A spin-6 Bose gas with collision energies 8, 2, 8, 0, 1, 4, 2: bounds for all particle numbers

N bosons of spin f = 6 share one spatial mode, so each has 13 states. With n_F the number of pairs of total spin F = 0, 2, 4, 6, 8, 10, 12,
H = 8 n₀ + 2 n₂ + 8 n₄ + n₈ + 4 n₁₀ + 2 n₁₂.
Bound the ground-state energy E_N for every N, and the energy per pair e = lim 2E_N/N².

Bounds are rounded outwards (lower ones down, upper ones up), and the certificate's constant and x_F terms down. Gaps and percentages come from the printed numbers, and pair fractions are rounded to sum to 1.

The energy per pair is linear in the fractions x_F of pairs with each F, and any condensate bounds it from above. In one Zeeman state the x_F are squared Clebsch–Gordan coefficients, and the energies are about 2 for |6⟩, 2.957 for |5⟩, 2.165 for |4⟩, 1.699 for |3⟩, 3.135 for |2⟩, 2.657 for |1⟩ and 3.058 for |0⟩. The lowest has x = (0, 0, 0, 84/323, 24/133, 1485/7429, 1100/3059). Among all superpositions of two Zeeman states, the following have the two lowest interior minima. The state √p |5⟩ + √(1 − p) |3⟩ has at most (68/23) p² + 1.6993 (1 − p)² + (9284/3059) p(1 − p), which is at most 1.679 at p = 0.112. The state √p |6⟩ + √(1 − p) |−2⟩ has at most 2 p² + 3.1353 (1 − p)² + 2.1809 p(1 − p), which is at most 1.720 at p = 0.692. Varying all 13 amplitudes gives e ≤ 1.616, with x ≈ (0.00003, 0.00463, 0.00818, 0.20336, 0.24307, 0.10814, 0.43259).

For k = 1, …, 12, the rank-k multipole's square, N + 2 Σ R_k(F) n_F with the 6j symbol R_k(F) = 13{6 6 F; 6 6 k}, isn't negative. So G_k = Σ R_k(F) x_F ≥ −1/(N − 1), which tends to 0. Minimizing over the x_F under such conditions bounds e from below. Start from e ≥ 0 at x₆ = 1, and each time impose the violated one that gains most. Only the closest runners-up are named, and bounds come from the unrounded minima.
1. G₅ = (−5236 x₀ − 578 x₂ + 2320 x₄ − 903 x₆ − 930 x₈ + 1749 x₁₀ + 484 x₁₂)/5236 is −0.172 there. Imposing G₅ ≥ 0 gives e ≥ 1.302, at x₆ ≈ 0.349 and x₁₂ ≈ 0.651. In its place, G₁ (which was −0.50) would give 0.736, G₈ (which was −0.33) would give 0.469 and G₄ (which was −0.27) would give 0.432.
2. G₈ = (49742 x₀ − 23902 x₂ + 17461 x₄ − 16485 x₆ + 18657 x₈ + 6193 x₁₀ + 121 x₁₂)/49742 is −0.114 there. Imposing G₈ ≥ 0 gives e ≥ 1.468, at x₆ ≈ 0.186, x₈ ≈ 0.160 and x₁₂ ≈ 0.654. In its place, G₇ (which was −0.020) would give 1.320.
All 12 now hold. As Σ x_F = 1,
8 x₀ + 2 x₂ + 8 x₄ + x₈ + 4 x₁₀ + 2 x₁₂ ≥ 1.4682 + 5.714 G₅ + 1.457 G₈ + 10.7888 x₀ + 1.8626 x₂ + 3.4885 x₄ + 0.4417 x₁₀,
so for every N, 1.4682 N(N − 1) − 7.171 N ≤ 2E_N ≤ 1.616 N(N − 1). This certificate is rounded.

Unrounded, the best condensate has, for k ≤ 8, G₁ ≈ 0.26, G₂ ≈ 0.095, G₃ ≈ 0.26, G₄ ≈ 0.12, G₅ ≈ 0.00095, G₆ ≈ 0.051, G₇ ≈ 0.038, G₈ ≈ 0.039. With its energy rounded up to 1.616, the excess of 0.1478 over 1.4682 comes from the certificate's terms (multiplier times value in the unrounded state), led by 1.457·0.0390 for G₈ (38%), 0.4417·0.108 for x₁₀ (32%), 3.4885·0.00819 for x₄ (19%), 1.8626·0.00463 for x₂ (6%) and 5.714·0.000954 for G₅ (4%). The other 1% is rounding and smaller terms.

Any q of the bosons have at least the q-particle ground energy, so that energy per pair also bounds e. It can be taken for the plain H, or after subtracting the best multiples of the G_k.
q | levels | e ≥, plain | e ≥, with G_k | gap | time
2 | 7 | 0.000 | 1.468 | 14% | 1 ms
3 | 25 | 0.000 | 1.468 | 14% | 0.1 s
4 | 86 | 0.896 | 1.475 | 14% | 0.3 s
6 | 676 | 1.123 | 1.503 | 11% | 1 s
Gaps are shares of 241/91 − 1.616, the gain over the mean pair energy. So 1.503 ≤ e ≤ 1.616, with the lower bound from the row q = 6, whose own certificate isn't printed. With the energy capped at that upper bound, the linear program proves that the optimal condensate has x₀ ≤ 0.013 and a spin per boson, √(42 G₁), of 2.08 to 4.85.

At finite N, the bounds on E_N are:
N | ≥ (same certificate) | ≥ (linear program at this N) | ≤ (diagonalization) | ≤ (condensate)
4 | −5.6 | 1.4 | 5.4 | 9.7
5 | −3.3 | 3.8 | 11.1 | 16.2
6 | 0.5 | 7.2 | 16.9 | 24.3
8 | 12.4 | 16.8 | 38.7 | 45.3
9 | 20.5 | 23.0 | 50.2 | 58.2